8 particles with the Coulomb repulsion 1/r in a periodic 3D cell

8 identical classical particles lie in a periodic cell of volume 8, which is a right prism over a 60° rhombus, with c/a = √(8/3). They and their images interact by v(r) = 1/r, in a uniform neutralizing background. Enclose e₀, the least value of the energy per particle e.

Bounds, including those on the frustration, are rounded outwards (lower ones down, upper ones up). Gaps come from the printed bounds.

The edges are 1.782, 1.782, 2.91, and the wave exp(2πik·x) with indices (n₁ n₂ n₃) has k² = q/76.195, where q = 32n₁² + 32n₂² + 9n₃² − 32n₁n₂. Take Ewald's split v = s + w with s = erfc(√π r)/r, and let a hat denote the Fourier transform. Then e = b + ½ Σ s(r) + ½ Σ m ŵ(k). The first sum is over a particle's partners and images, averaged over particles, and the second over k ≠ 0, with m = |Σ exp(2πik·x)|²/64. The constant is b = [−ŝ(0) − w(0)]/2 = −1.5. Both sums are nonnegative, and a particle's own images give 1.34×10⁻⁵, so e₀ ≥ −1.5000.

A Bravais lattice fits if its reciprocal basis has integer indices with determinant ±8. The best found are:
basis | q | first three r (partners) | ½ Σ s | ½ Σ m ŵ | e, at most
(1 0 2) (1 −1 −1) (2 1 −1) | 68, 105, 105 | 1.037 (4), 1.06 (2), 1.157 (2) | 0.0314 | 0.0370 | −1.4316
(1 0 2) (1 0 −2) (0 2 0) | 68, 68, 128 | 0.891 (2), 1.15 (8), 1.455 (2) | 0.0427 | 0.0482 | −1.4091
(1 0 2) (1 0 −2) (1 2 −1) | 68, 68, 105 | 0.891 (2), 1.084 (4), 1.253 (4) | 0.0440 | 0.0491 | −1.4069
(1 0 2) (1 0 −2) (1 2 0) | 68, 68, 96 | 0.891 (2), 1.06 (4), 1.385 (8) | 0.0453 | 0.0502 | −1.4045
None of 304 numerical descents beats the first.

Following Delsarte and Yudin, move a function g(x) = Σ g_k cos(2πk·x)/8 from the first sum to the second. Both stay nonnegative if g lies below s summed over images and g_k ≥ −ŵ(k), and the bound rises by [g₀ − g(0)]/2. Linear programs find g, and Taylor bounds on boxes prove the inequality. Gaps are relative to the 0.0684 between b and the upper bound. Unused waves have g_k = 0, so their ½ Σ m ŵ is dropped, which is listed for the best trial on the same scale. The relaxed (dual) optimum can give an unused wave an impossible m ≤ −0.002, and the first with k² < 5.5 is named.
q up to | waves | lower bound | gap | dropped | violated | seconds
9 | 2 | −1.4910 | 87% | 54% | m(1 1 0) = −0.31 | 0.2
41 | 22 | −1.4733 | 61% | 54% | m(0 0 3) = −0.12 | 0.2
81 | 36 | −1.4602 | 42% | 22% | m(2 2 0) = −0.25 | 0.2
177 | 134 | −1.4378 | 9.1% | under 0.1% | m(3 2 0) = −0.12 | 0.4
272 | 244 | −1.4372 | 8.2% | under 0.1% | – | 0.6
369 | 372 | −1.4372 | 8.2% | under 0.1% | – | 0.2
So −1.4372 ≤ e₀ ≤ −1.4316.

Some waves of the best certificate, with m averaged over those related by symmetry (uncertified; 0 means zero within the solvers' tolerance):
indices | number | q | k | ŵ | ŵ + g_k | m, relaxed | m, trial
(0 0 1) | 2 | 9 | 0.344 | 1.86 | 1.83 | 0 | 0
(1 1 0) | 6 | 32 | 0.648 | 0.203 | 0.165 | 0 | 0
(0 0 2) | 2 | 36 | 0.687 | 0.153 | 0.113 | 0 | 0
(1 1 1) | 12 | 41 | 0.734 | 0.109 | 0.0759 | 0 | 0
(1 1 2) | 12 | 68 | 0.945 | 0.0216 | 0 | 0.12 | 0.17
(0 0 3) | 2 | 81 | 1.031 | 0.0106 | 0 | 0.13 | 0
(2 1 0) | 6 | 96 | 1.122 | 0.00483 | 0 | 0.48 | 0.33
(2 1 1) | 12 | 105 | 1.174 | 0.00304 | 0 | 0.32 | 0.33
(1 1 3) | 12 | 113 | 1.218 | 0.00203 | 0 | 0.36 | 0.33
(2 2 0) | 6 | 128 | 1.296 | 0.000967 | 0.00026 | 0 | 0
(2 1 2) | 12 | 132 | 1.316 | 0.000795 | 0 | 0.030 | 0
(3 2 1) | 24 | 233 | 1.749 | 7.00×10⁻⁶ | 0.00010 | 0 | 0.17
Over all waves, and from unrounded values, the trial's ½ Σ (ŵ + g_k) m is 4% of the gap, with 4% from (3 2 1), and its pairs' s − g is the rest.

The infinite bcc crystal has e = −1.4442. This cell provably frustrates it, by between 0.0070 and 0.013 per particle.